A bulk exciton with Rashba coupling in both bands

In effective atomic units, H = ½p² + 0.25(σ_xp_y − σ_yp_x) + 0.1(τ_xp_y − τ_yp_x) − 1/r describes the relative motion at zero total momentum, with Pauli matrices σ and τ for the two carriers and no exchange. Enclose E, the lowest level with J_z = L_z + (σ_z + τ_z)/2 = 0, odd parity under x → −x combined with σ_xτ_x and odd parity in z, in the 3D continuum.

Bounds are rounded outwards (lower ones down, upper ones up), and each ε up to which W ≥ 0 is proved is rounded down. Gaps and percentages come from the printed numbers.

The mirror parity makes the two helicities opposite, so the couplings subtract. Without the attraction, H₀ has in this sector the lowest band ½p² − √((0.15p_y)² + (0.15p_x)²). Its minimum is at |p| = 0.15, where the energy is E₀ = −0.15²/2 = −0.01125. Below, a label (m, spin) stands for its normalized projection on the mirror sector.

Absorbing the coupling into a matrix gauge field costs at most (0.1225 + 0.1225)/2, so the diamagnetic inequality in z > 0 gives E ≥ −0.125 − 0.1225 = −0.2475. Giving 0.38p² to the attraction puts its lowest level in this sector, n = 2, at −0.125/0.76. Then the band of H₀ − 0.38p² starts at −0.15²/0.48 = −3/64. Together, E ≥ −0.2114. From above, the trial function r e^(−λr) with nℓ, m, spin = 2p, 0, ↑↓ has ⟨H⟩ = 0.5λ² − 0.5λ, and λ = 0.5 gives E ≤ −0.125.

To prove E ≥ ε, show that H − ε has no negative eigenvalue. For a share t of the kinetic energy, write H − ε = [t(p² + λ²)/2 − 1/r] + W. The bracket is diagonal in the Sturmians, which are Coulomb functions with the common exponent λ and ⟨1/r⟩ = 1. Its entries are tλn − 1, with n = radial nodes + ℓ + 1, so only the first few are negative. If W ≥ 0, then W ≥ WP(PWP)⁻¹PW for any projector P (Aronszajn), and with P on a few Sturmians that leaves a finite matrix. For one function φ, with w = ⟨s, Wφ⟩ on each Sturmian s, the determinant changes sign, so that one negative eigenvalue is lifted, if ⟨φ, Wφ⟩ + Σw²/(tλn − 1) < 0. Sturmians left out of a table have w = 0.

Take t = 0.68, λ = 0.6 and ε = −0.158. Then the band of H₀ − 0.34p² starts at −0.15²/0.64 = −9/256. That is at least ε + tλ²/2 = −0.0356, so W ≥ 0. For the single Sturmian φ with nℓ, m, spin = 2p, 0, ↑↓,
  Wφ = [0.384/r − 0.022 + 0.25(σ_xp_y − σ_yp_x) + 0.1(τ_xp_y − τ_yp_x)]φ.
The table has each operator's element between s and φ at λ = 1. By scaling, w is their sum with the weights −0.022/0.6 ≈ −0.036667, 0.25 and 0.1, plus 0.384 for s = φ.
s (nℓ, m, spin) | overlap | σ_xp_y − σ_yp_x | τ_xp_y − τ_yp_x | w | tλn − 1 | w²/(tλn − 1)
2p, 0, ↑↓ | 2 | 0 | 0 | 0.3107 | −0.184 | −0.5246
3p, 0, ↑↓ | −1 | 0 | 0 | 0.03667 | 0.224 | 0.006003
3d, 1, ↓↓ | 0 | −√2 | √2 | −0.2121 | 0.224 | 0.2008
The last column and ⟨φ, Wφ⟩ = 0.3107 add up to −0.0071 < 0. That lifts the bracket's only negative entry, so E ≥ −0.158.

A mixture φ = Σ c·s does better, at t = 0.77, λ = 0.5 and ε = −0.146. Then the band of H₀ − 0.385p² starts at −0.15²/0.46 = −9/184. That covers ε + tλ²/2 = −0.04975. With ⟨X⟩ for ⟨s, Xφ⟩ at λ = 0.5,
  w = ⟨s, Wφ⟩ = 0.115·n·c + 0.021⟨1⟩ + 0.25⟨σ_xp_y − σ_yp_x⟩ + 0.1⟨τ_xp_y − τ_yp_x⟩.
s (nℓ, m, spin) | c | ⟨1⟩ | ⟨σ_xp_y − σ_yp_x⟩ | ⟨τ_xp_y − τ_yp_x⟩ | w | tλn − 1 | w²/(tλn − 1)
2p, 0, ↑↓ | 15 | 58.000 | −7.0711 | 7.0711 | 3.6073 | −0.23 | −56.577
3p, 0, ↑↓ | 1 | −24.000 | 0 | 0 | −0.15900 | 0.155 | 0.163
3d, 1, ↓↓ | 5 | 30.000 | −22.555 | 22.555 | −1.0283 | 0.155 | 6.8219
4p, 0, ↑↓ | 0 | −3.1623 | 2.2361 | −2.2361 | 0.26901 | 0.54 | 0.134
4d, 1, ↓↓ | 0 | −12.247 | −1.7321 | 1.7321 | −0.51700 | 0.54 | 0.49498
4f, 0, ↑↓ | 1 | 8.0000 | −6.7082 | 6.7082 | −0.37823 | 0.54 | 0.265
5d, 1, ↓↓ | 0 | 0 | 0.29277 | −0.29277 | 0.043916 | 0.925 | 0.00208
5f, 0, ↑↓ | 0 | −2.8284 | 0 | 0 | −0.059396 | 0.925 | 0.00381
5g, 1, ↓↓ | 0 | 0 | −2.39046 | 2.39046 | −0.35857 | 0.925 | 0.139
Here Σ cw = 48.43 and the last column sums to −48.55. Their total is negative, so E ≥ −0.146.

Now P takes all Sturmians with n ≤ N. The upper bound is Rayleigh–Ritz's in the same shells, with its own λ, and both are checked in interval arithmetic.
N | functions | λ | t | lower | upper | gap/binding | seconds, given λ
2 | 1 | 0.55 | 0.74 | −0.158 | −0.125 | 0.25 | 0.007
3 | 3 | 0.55 | 0.709 | −0.14600 | −0.1440 | 0.015 | 0.009
4 | 6 | 0.55 | 0.706 | −0.145349 | −0.145225 | 9.2e-4 | 0.009
6 | 15 | 0.55 | 0.7 | −0.145316235 | −0.14531601 | 1.7e-6 | 0.008
8 | 28 | 0.55 | 0.7 | −0.14531618490 | −0.14531618463 | 2.0e-9 | 0.009
The binding energy obeys 0.13406618463 ≤ E₀ − E ≤ 0.13406618490, and relative gaps use its lower end. The earlier lower bounds fall short of the best upper one by 76% (diamagnetic inequality), 49% (shared kinetic energy), 9.5% (one-function projection) and 0.51% (mixture).

Perturbation theory from −1/8 adds −0.0225 (ℓ = 2) at second order. Its total, −0.14750, is below the best lower bound by 1.6% of the binding energy.

At N = 4 and λ = 0.55, a small t leaves more Sturmians with tλn < 1, and a large t makes W ≥ 0 fail sooner:
t | 1/(tλ) | W ≥ 0 is proved up to ε = | lower
0.07 | 26.0 | −0.0227 | none found
0.2 | 9.09 | −0.0444 | none found
0.4 | 4.55 | −0.0793 | −0.1468
0.706 | 2.58 | −0.1451 | −0.145349
0.85 | 2.14 | −0.2036 | −0.2036

The best Ritz function's moments (uncertified), with the first trial's in brackets, are ⟨1/r⟩ ≈ 0.253 (0.250), ⟨r⟩ ≈ 4.92 (5.00), ⟨σ_xp_y − σ_yp_x⟩ ≈ −0.249 (0), ⟨τ_xp_y − τ_yp_x⟩ ≈ 0.249 (0) and ⟨σ·τ⟩ ≈ −2.33 (−3.00). The weights of ℓ = 1, 2 and 3 are 0.8238, 0.1678 and 0.0079, with the rest at higher ℓ.

Other levels, bounded the same way:
sector | level | lower | upper | level − E ≥ | ≤
J_z = 0, even mirror parity, even in z | 1 | −0.61163 | −0.61162 | −0.46632 | −0.46630
J_z = 0, odd mirror parity, even in z | 1 | −0.52203 | −0.52202 | −0.37672 | −0.37670
J_z = 1, even in z | 1 | −0.57237 | −0.57236 | −0.42706 | −0.42704

The sector's lowest level of H + g(σ_xp_y − σ_yp_x) is concave in g, and its slope is the mean ⟨σ_xp_y − σ_yp_x⟩. So the chords between lower bounds at ±g and E ≤ −0.14531618463 enclose that mean.
g | lower at g | lower at −g | mean ≥ | ≤
0.07 | −0.16558932800 | −0.13117989009 | −0.290 | −0.201
0.007 | −0.14709271787 | −0.14360021287 | −0.2538 | −0.2451
0.0008 | −0.14551618135 | −0.14511697934 | −0.25000 | −0.24900